Grand potential of free fermions on a two-dimensional net with coordination 3, 4 and 5 at T = 1/2

The infinite net has sites A to E in each cell (r₁,r₂). The bonds are A–A(0,1), A–B, A–C(−1,0), B–D, B–D(0,−1), C–C(0,1), C–E, C–E(0,−1), D–E, E–E(0,1) and their translates, where a bare letter means cell 0. Spinless fermions hop with the one-particle matrix h, whose elements are −1 on every bond, at zero chemical potential. With Boltzmann's constant 1, bound W = −T ln 2 − Ω, where Ω is the grand potential per site.

Bounds are rounded outwards (lower ones down, upper ones up), and the gaps between them come from the printed numbers.

Over h's eigenvalues ε, Ω = ⟨ε⟩/2 − T⟨ln 2cosh(ε/2T)⟩. So W is the mean of g(x) = (1/2) ln cosh(√x) over the spectrum of x = h². As a sum of T ln(1 + x/ν²) over Matsubara frequencies ν, g has derivatives of alternating sign. The largest absolute row sum of h is 5, so x ≤ 25.

Summing the squares in a row of hᵏ gives the diagonal of h²ᵏ.
At A, h²: 4×1² = 4; h⁴: 4² + 2×2² + 8×1² = 32; h⁶: 10² + 2×8² + 6² + 6×3² + 16×1² = 334.
At B, h²: 3×1² = 3; h⁴: 3² + 7×1² = 16; h⁶: 6² + 2×5² + 3×2² + 16×1² = 114; h⁸: 16² + 12² + 4×10² + 2×7² + 3×4² + 8×3² + 12×2² + 10×1² = 1076.
At C, h²: 5×1² = 5; h⁴: 5² + 6×2² + 7×1² = 56; h⁶: 2×12² + 2×11² + 10² + 6² + 2×4² + 6×3² + 7×2² + 8×1² = 788.
At D, h²: 3×1² = 3; h⁴: 3² + 8×1² = 17; h⁶: 7² + 2×5² + 6×2² + 14×1² = 137; h⁸: 17² + 2×14² + 2×13² + 5×8² + 2×5² + 2×4² + 6×3² + 13×2² + 8×1² = 1535.
At E, h²: 5×1² = 5; h⁴: 5² + 4×2² + 10×1² = 51; h⁶: 4×11² + 7² + 6² + 2×4² + 8×3² + 2×2² + 12×1² = 693.

For k = 0, 1, …, the moments mₖ = ⟨xᵏ⟩ begin 1, 4, 172/5, 2066/5, 30036/5, 96898, 1652306, 145301946/5. The means of (25 − x)xᵏ begin 21, 328/5, 2234/5, 21614/5, 53282, 770144.

A Gauss, Radau or Lobatto rule replaces the spectrum by a few weighted nodes with the same moments up to order K, fixing none, one or both ends of x's range as nodes. The others are the roots of a polynomial that is orthogonal under the weight which vanishes at those ends. The rule integrates a Hermite interpolant of g, whose remainder has one sign, so rules with a node at 0 give lower bounds and the others upper bounds.
K = 1: Lobatto gives (21/25) g(0) + (4/25) g(25), so W ≥ 0.344.
   Gauss gives g(4), so W ≤ 0.663.
K = 2: Radau gives (23/43) g(0) + (20/43) g(43/5), so W ≥ 0.521.
   Radau gives 0.9599 g(328/105) + (92/2297) g(25) ≈ 0.5294 + 0.0863, so W ≤ 0.616.
K = 3: Lobatto gives 0.45474 g(0) + 0.52952 g(1117/164) + 0.015737 g(25) ≈ 0 + 0.5089 + 0.0339, so W ≥ 0.542.
   Gauss, from the roots of 230x² − 3445x + 5868, gives 0.8155 g(1.960) + 0.1845 g(13.02) ≈ 0.3123 + 0.2690, so W ≤ 0.582.
K = 4: Radau, from the roots of 2934x² − 61342x + 224459, gives 0.3565 g(0) + 0.5599 g(4.729) + 0.08359 g(16.18) ≈ 0 + 0.418 + 0.139, so W ≥ 0.557.
   Radau, from the roots of 63493x² − 768359x + 1049318, gives 0.7408 g(1.569) + 0.2518 g(10.53) + 0.007436 g(25) ≈ 0.2363 + 0.3215 + 0.0160, so W ≤ 0.574.
K = 5: Lobatto, from the roots of 524659x² − 9774201x + 31998736, gives 0.3315 g(0) + 0.5566 g(4.238) + 0.1089 g(14.39) + 0.002960 g(25) ≈ 0 + 0.3845 + 0.1688 + 0.0064, so W ≥ 0.5597.
   Gauss, from the roots of 400103x³ − 10040984x² + 55711233x − 42757642, gives 0.5716 g(0.9119) + 0.372134 g(6.70417) + 0.05629 g(17.48) ≈ 0.11429 + 0.35385 + 0.09817, so W ≤ 0.5664.

Gaps are relative to the last row's midpoint, W ≈ 0.564, and some odd K are skipped.
K | W ≥ | W ≤ | gap/W
6 | 0.5626 | 0.5654 | 0.50%
7 | 0.5630 | 0.5643 | 0.23%
8 | 0.56357 | 0.56411 | 0.096%
10 | 0.56376 | 0.56388 | 0.021%
12 | 0.563795 | 0.563819 | 0.0043%
14 | 0.5638037 | 0.5638088 | 0.00090%
16 | 0.5638054 | 0.5638066 | 0.00021%
17 | 0.56380558 | 0.56380612 | 9.6×10⁻⁵%
These rules and 20 exact moments took 0.2 s. The high-temperature series begins 1 − 43/30 + 1033/225 − 42551/2100 ≈ −16.10, with growing terms. At K = 8, knowing only x ≤ 50 gives W ≤ 0.56420, and having no ceiling W ≤ 0.56428, which multiply the gap by 1.2 and 1.3.

The derivatives of ½√x tanh(√x/2T) and of √x alternate too. At K = 17, the first gives the energy −0.7853739 ≤ ⟨H − μN⟩ ≤ −0.7853672 per site, hence for the entropy s = (⟨H − μN⟩ − Ω)/T, 0.250010 ≤ s ≤ 0.250026. The second gives −0.851 ≤ Ω ≤ −0.840 at T = 0.